Handy–Bessis bounds for the double well x¹² + x¹⁰ − 10x⁶

A particle on the whole line has H = p² + V, with V = x¹² + x¹⁰ − 10x⁶ and ħ = 2m = 1. V has local minima of −14.8 at x ≈ ±1.21; a local maximum of 0 at x = 0. Bound the lowest level, E₀.

Bounds, including derived ones, are rounded outwards (lower ones down, upper ones up). Widths come from the printed numbers.

The lowest state has no node, so μₜ = ∫xᵗψ dx are the moments of a positive measure. For a test function h, (H − E)h = R with
  R = −h″ + (x¹² + x¹⁰ − 10x⁶ − E)h.
At E = E₀, ∫Rψ dx = 0. Taking h = xᵗ for even t gives
  μₜ₊₁₂ + μₜ₊₁₀ − 10μₜ₊₆ − Eμₜ − t(t − 1)μₜ₋₂ = 0
With μ₀ = 1, in terms of E, μ₂, μ₄, μ₆, μ₈ and μ₁₀,
  μ₁₂ = E + 10μ₆ − μ₁₀
  μ₁₄ = 2 − E + Eμ₂ − 10μ₆ + 10μ₈ + μ₁₀
  μ₁₆ = −2 + E + 12μ₂ − Eμ₂ + Eμ₄ + 10μ₆ − 10μ₈ + 9μ₁₀
  μ₁₈ = 2 + 9E − 12μ₂ + Eμ₂ + 30μ₄ − Eμ₄ + 90μ₆ + Eμ₆ + 10μ₈ − 19μ₁₀
  μ₂₀ = 18 − 19E + 12μ₂ + 9Eμ₂ − 30μ₄ + Eμ₄ − 134μ₆ − Eμ₆ + 90μ₈ + Eμ₈ + 29μ₁₀

Their Hankel matrix must be positive. For instance,
  μ₈μ₁₂ − μ₁₀² = Eμ₈ − μ₁₀² − μ₁₀μ₈ + 10μ₆μ₈ ≥ 0
  μ₁₀μ₁₄ − μ₁₂² = −E² + 2μ₁₀ + Eμ₁₀ − 20Eμ₆ + Eμ₁₀μ₂ + 10μ₁₀μ₆ + 10μ₁₀μ₈ − 100μ₆² ≥ 0
Where that fails, some h has R > 0, which the integral above forbids at E₀. At E = −5,
  h = x⁸ − 5x⁶ + 7x⁴ − 2.5x² + 2.5
  h″ = 56x⁶ − 150x⁴ + 84x² − 5
  R = x²⁰ − 4x¹⁸ + 2x¹⁶ − 5.5x¹⁴ + 50x¹² − 67.5x¹⁰ + 30x⁸ − 106x⁶ + 185x⁴ − 96.5x² + 17.5
R is positive, with minimum 0.64 at x ≈ ±1.19. As h > 0 too, the local energy E + R/h exceeds E, and E₀ > −5 (Barta).
At E = 3,
  h = x⁶ − 20x⁴ + 150x² − 220
  h″ = 30x⁴ − 240x² + 300
  R = x¹⁸ − 19x¹⁶ + 130x¹⁴ − 80x¹² − 20x¹⁰ − 1500x⁸ + 2197x⁶ + 30x⁴ − 210x² + 360
R is positive, with minimum 47 at x ≈ ±1.38. Here h changes sign at x ≈ ±1.38. Kept only where h < 0, so that hR < 0, the test function is a trial state of energy below E, so E₀ < 3.
The table has the best bounds found as more moments are used, each with an exactly checked h. Diagonalization guides the search for E. The interval's width is relative to the first excitation energy, E₁ − E₀ ≈ 0.711.

moments up to | largest parity block | E₀ | width | seconds
x¹² | 4 | ≥ −14.88 | — | 0.02
x¹⁴ | 4 | ≥ −14.88 | — | 0.02
x¹⁶ | 5 | ≥ −14.52 | — | 0.03
x²⁰ | 6 | [−4.31, 1.09] | 7.6 | 0.03
x²⁴ | 7 | [−4.07, −1.28] | 3.9 | 0.04
x²⁸ | 8 | [−2.20, −1.36] | 1.2 | 0.04
x³² | 9 | [−2.13, −1.90] | 0.32 | 0.06
x⁴⁰ | 11 | [−1.978, −1.9646] | 0.019 | 0.09

Any positive factor may multiply both the measure and the test function, which changes the recursion. With moments up to x³², and factors scaled to the diagonalized state's size:

factor | E₀ | width
exp(−0.13x²) | [−2.10, −1.88] | 0.31
exp(−0.3x²) | [−2.08, −1.85] | 0.32
exp(−x²) | [−2.03, −1.76] | 0.38
exp(−0.06x⁴) | [−2.06, −1.89] | 0.24
exp(−0.15x⁴) | [−2.03, −1.87] | 0.23
exp(−0.4x⁴) | [−2.002, −1.926] | 0.11

With the factor exp(−0.4x⁴),
  R = −h″ + 3.2x³h′ + (x¹² + x¹⁰ − 12.56x⁶ + 4.8x² − E)h
  μₜ₊₁₂ + μₜ₊₁₀ − 12.56μₜ₊₆ + 1.6(2t + 3)μₜ₊₂ − Eμₜ − t(t − 1)μₜ₋₂ = 0

moments up to | E₀ with this factor | width | seconds
x¹² | ≥ −16.61 | — | 0.02
x¹⁴ | [−9.04, 1.70] | 15 | 0.02
x¹⁶ | [−6.82, 1.67] | 12 | 0.04
x²⁰ | [−5.87, −0.80] | 7.1 | 0.04
x²⁴ | [−2.27, −0.96] | 1.8 | 0.05
x²⁸ | [−2.23, −1.87] | 0.51 | 0.06
x³² | [−2.002, −1.926] | 0.11 | 0.08
x⁴⁰ | [−1.9720, −1.9680] | 0.0056 | 0.1

Let E* be the lowest level for odd states. With test functions x exp(−0.4x⁴) h,
  R = −h″ + (3.2x³ − 2x⁻¹)h′ + (x¹² + x¹⁰ − 12.56x⁶ + 8x² − E)h
  μₜ₊₁₂ + μₜ₊₁₀ − 12.56μₜ₊₆ + 1.6(2t + 5)μₜ₊₂ − Eμₜ − t(t + 1)μₜ₋₂ = 0
  μ₁₂ = E − 8μ₂ + 12.56μ₆ − μ₁₀
  μ₁₄ = 6 − E + 8μ₂ + Eμ₂ − 14.4μ₄ − 12.56μ₆ + 12.56μ₈ + μ₁₀
  μ₁₆ = −6 + E + 12μ₂ − Eμ₂ + 14.4μ₄ + Eμ₄ − 8.24μ₆ − 12.56μ₈ + 11.56μ₁₀
At E = −2.4,
  h = x¹⁰ − 5.5x⁸ + 8x⁶ − 2x⁴ + 1.4x² + 4.6
  h′ = 10x⁹ − 44x⁷ + 48x⁵ − 8x³ + 2.8x
  h″ = 90x⁸ − 308x⁶ + 240x⁴ − 24x² + 2.8
  R = x²² − 4.5x²⁰ + 2.5x¹⁸ − 6.56x¹⁶ + 68.48x¹⁴ − 54.48x¹² − 152.68x¹⁰ + 76.816x⁸ + 315.824x⁶ − 320.64x⁴ + 80.16x² + 2.64
R is positive, with minimum 0.87 at x ≈ ±0.777. Also h > 0, so E* > −2.4.
At E = 2,
  h = x⁶ − x⁴ − 2x² − 3
  h′ = 6x⁵ − 4x³ − 4x
  h″ = 30x⁴ − 12x² − 4
  R = x¹⁸ − 3x¹⁴ − 17.56x¹² + 9.56x¹⁰ + 52.32x⁸ + 14.88x⁶ − 68.8x⁴ + 18
R is positive, with minimum 0.93 at x ≈ ±0.874. Here h changes sign at x ≈ ±1.54, so E* < 2.
Moments up to x⁴⁰ put E* in [−1.2594, −1.2565], and E* − E₀ in [0.7086, 0.7155].